Building a superpotential for a harmonic trap with a Gaussian plug in four dimensions, one function at a time

In the continuum in four dimensions, H = −½∇² + V(r) (ħ = 1, unit mass), with V(r) = r²/2 + e^(−0.5r²). Bound the lowest level E with ℓ = 0 and with ℓ = 2 by factorizing H. Errors are relative to the kinetic energy.

Bounds are rounded outwards (lower ones down, upper ones up). Errors come from the printed numbers, unless stated otherwise.

For ℓ = 0 and any φ(r), let A = d/dr − 3/(2r) + φ. On reduced radial functions H = ½A†A + L, where L = V + ½(φ′ + 3φ/r − φ²), so E ≥ inf L (Barta), as A†A ≥ 0. If the solution of Au = 0 has a finite norm and energy, it gives the upper bound ⟨L⟩. Maximizing inf L is a convex problem. Of 33 candidate terms, each step adds the one that does best and can be rounded and proved in interval arithmetic, with near ties going to the shorter formula. A few of the others, picked by rank, are compared with it, using unrounded and uncertified optima. The tables give each step's bounds, L at a few radii, and the time to round and prove the lower bound. Errors are measured from the middle of the node count's interval.

1. Alone, r leaves an error of 9.9%. Using r/√(25 + r²) instead would make it 1.4 times as large, and using r/(25 + r²) instead would make it 1.8 times as large. With φ = 0.84r, L = 1.68 + 0.1472r² + e^(−0.5r²) ≥ 2.334, tightest at r ≈ 1.6. Here u = r^(3/2) exp(−0.42r²).
2. Adding r e^(−0.25r²) removes 89% of the error. That gain would be 80% as large with r/(4 + r²), under 1% with e^(−r) and under 1% with a constant. With φ = 0.974r − 0.243r e^(−0.25r²), L = 1.948 + 0.025662r² − 0.486e^(−0.25r²) + 0.297432r²e^(−0.25r²) + e^(−0.5r²) − 0.0295245r²e^(−0.5r²) ≥ 2.4103, tightest at r ≈ 1.3 and 3.4. Here u = r^(3/2) exp(−0.487r² − 0.486e^(−0.25r²)).
3. Adding r/(25 + r²) removes 73% of the error. That gain would be 99% as large with r/√(25 + r²), under 1% with e^(−r) and under 1% with a constant. With φ = 0.66r − 0.36r e^(−0.25r²) + 10.423r/(25 + r²), L = 1.32 + 0.2822r² + 20.846/(25 + r²) − 6.87918r²/(25 + r²) − 64.7424645r²/(25 + r²)² − 0.72e^(−0.25r²) + 0.3276r²e^(−0.25r²) + 3.75228r²e^(−0.25r²)/(25 + r²) + e^(−0.5r²) − 0.0648r²e^(−0.5r²) ≥ 2.4173, tightest at r ≈ 1.1 and 2.2.
4. Adding r/√(4 + r²) removes 84% of the error. That gain would be 97% as large with r/(4 + r²). With φ = 0.91r − 0.09r e^(−0.25r²) + 14.39r/(25 + r²) − 1.37165r/√(4 + r²), φ′ = 0.91 + 0.045(r² − 2)e^(−0.25r²) − 14.39(5 + r)(r − 5)/(25 + r²)² − 5.4866/(4 + r²)^(3/2) and L ≥ 2.41953, tightest at r ≈ 0, 1.3 and 2.3.
5. Adding r e^(−r²) removes 93% of the error. That gain would be 74% as large with r/√(1 + r²). With φ = 0.998r + 0.113r e^(−0.25r²) + 23.695r/(25 + r²) − 2.73963r/√(4 + r²) + 0.02098r e^(−r²), φ′ = 0.998 + 0.0565(2 − r²)e^(−0.25r²) − 23.695(5 + r)(r − 5)/(25 + r²)² − 10.95852/(4 + r²)^(3/2) + 0.02098(1 − 2r²)e^(−r²) and L ≥ 2.419916, tightest at r ≈ 1.7 and 2.6.

A validated node count gives 2.419945468 < E < 2.419945469, with a kinetic energy near 0.864.
step | lower | error | upper | error | L(0.4) | L(0.91) | L(1.4) | L(2) | L(3) | time
1 | 2.334 | 9.9% | 2.4235 | 0.41% | 2.627 | 2.463 | 2.344 | 2.404 | 3.016 | 10 ms
2 | 2.4103 | 1.1% | 2.419961 | 0.0018% | 2.4496 | 2.4192 | 2.4113 | 2.4289 | 2.4180 | 50 ms
3 | 2.4173 | 0.31% | 2.419971 | 0.0030% | 2.4286 | 2.4184 | 2.4187 | 2.4187 | 2.4921 | 80 ms
4 | 2.41953 | 0.048% | 2.4199467 | 0.00014% | 2.41998 | 2.41998 | 2.41957 | 2.41992 | 2.4344 | 0.2 s
5 | 2.419916 | 0.0034% | 2.419945512 | 5.0×10⁻⁶% | 2.419948 | 2.419920 | 2.419928 | 2.419943 | 2.42127 | 0.4 s

Refitting without one term multiplies the final unrounded error by 140 (r), 8.3 (r e^(−0.25r²)), 37 (r/(25 + r²)), 29 (r/√(4 + r²)) and 15 (r e^(−r²)). At step 3 the dual optimum (uncertified), the lowest-energy distribution that these terms can't rule out, puts probabilities 0.715 and 0.285 at r ≈ 1.16 and 2.19. Its ⟨r⟩ ≈ 1.45 and ⟨V⟩ ≈ 1.56 compare with the true 1.44 and 1.56.

For ℓ = 2, L = V + ½(φ′ + 7φ/r − φ²).

1. Alone, r leaves an error of 3.3%. Using r/√(25 + r²) instead would make it 2.1 times as large, and using r/(25 + r²) instead would make it 3.2 times as large. With φ = 0.94r, L = 3.76 + 0.0582r² + e^(−0.5r²) ≥ 4.126, tightest at r ≈ 2.1. Here u = r^(7/2) exp(−0.47r²).
2. Adding r e^(−0.25r²) removes 90% of the error. That gain would be 61% as large with r/(4 + r²). With φ = 0.988r − 0.156r e^(−0.25r²), L = 3.952 + 0.011928r² − 0.624e^(−0.25r²) + 0.193128r²e^(−0.25r²) + e^(−0.5r²) − 0.012168r²e^(−0.5r²) ≥ 4.1813, tightest at r ≈ 1.8 and 3.6. Here u = r^(7/2) exp(−0.494r² − 0.312e^(−0.25r²)).
3. Adding r/(25 + r²) removes 62% of the error. That gain would be 98% as large with r/√(25 + r²). With φ = 0.88r − 0.215r e^(−0.25r²) + 3.744r/(25 + r²), L = 3.52 + 0.1128r² + 14.976/(25 + r²) − 3.29472r²/(25 + r²) − 10.752768r²/(25 + r²)² − 0.86e^(−0.25r²) + 0.24295r²e^(−0.25r²) + 0.80496r²e^(−0.25r²)/(25 + r²) + e^(−0.5r²) − 0.0231125r²e^(−0.5r²) ≥ 4.1853, tightest at r ≈ 1.6 and 2.6.

A validated node count gives 4.1877755 < E < 4.1877756, with a kinetic energy near 1.88.
step | lower | error | upper | error | L(0.9) | L(1.5) | L(2) | L(2.5) | L(3) | time
1 | 4.126 | 3.3% | 4.1893 | 0.081% | 4.474 | 4.216 | 4.128 | 4.168 | 4.295 | 8 ms
2 | 4.1813 | 0.34% | 4.187793 | 0.00093% | 4.2402 | 4.1866 | 4.1831 | 4.1894 | 4.1867 | 60 ms
3 | 4.1853 | 0.13% | 4.187787 | 0.00061% | 4.2086 | 4.1858 | 4.1868 | 4.1858 | 4.1909 | 0.1 s

At step 3 the dual optimum (uncertified), the lowest-energy distribution that these terms can't rule out, puts probabilities 0.63 and 0.37 at r ≈ 1.64 and 2.63. Its ⟨r⟩ ≈ 2.01 and ⟨V⟩ ≈ 2.30 compare with the true 2.00 and 2.31.

These factorizations alone put the excitation energy between 1.7653 and 1.7679.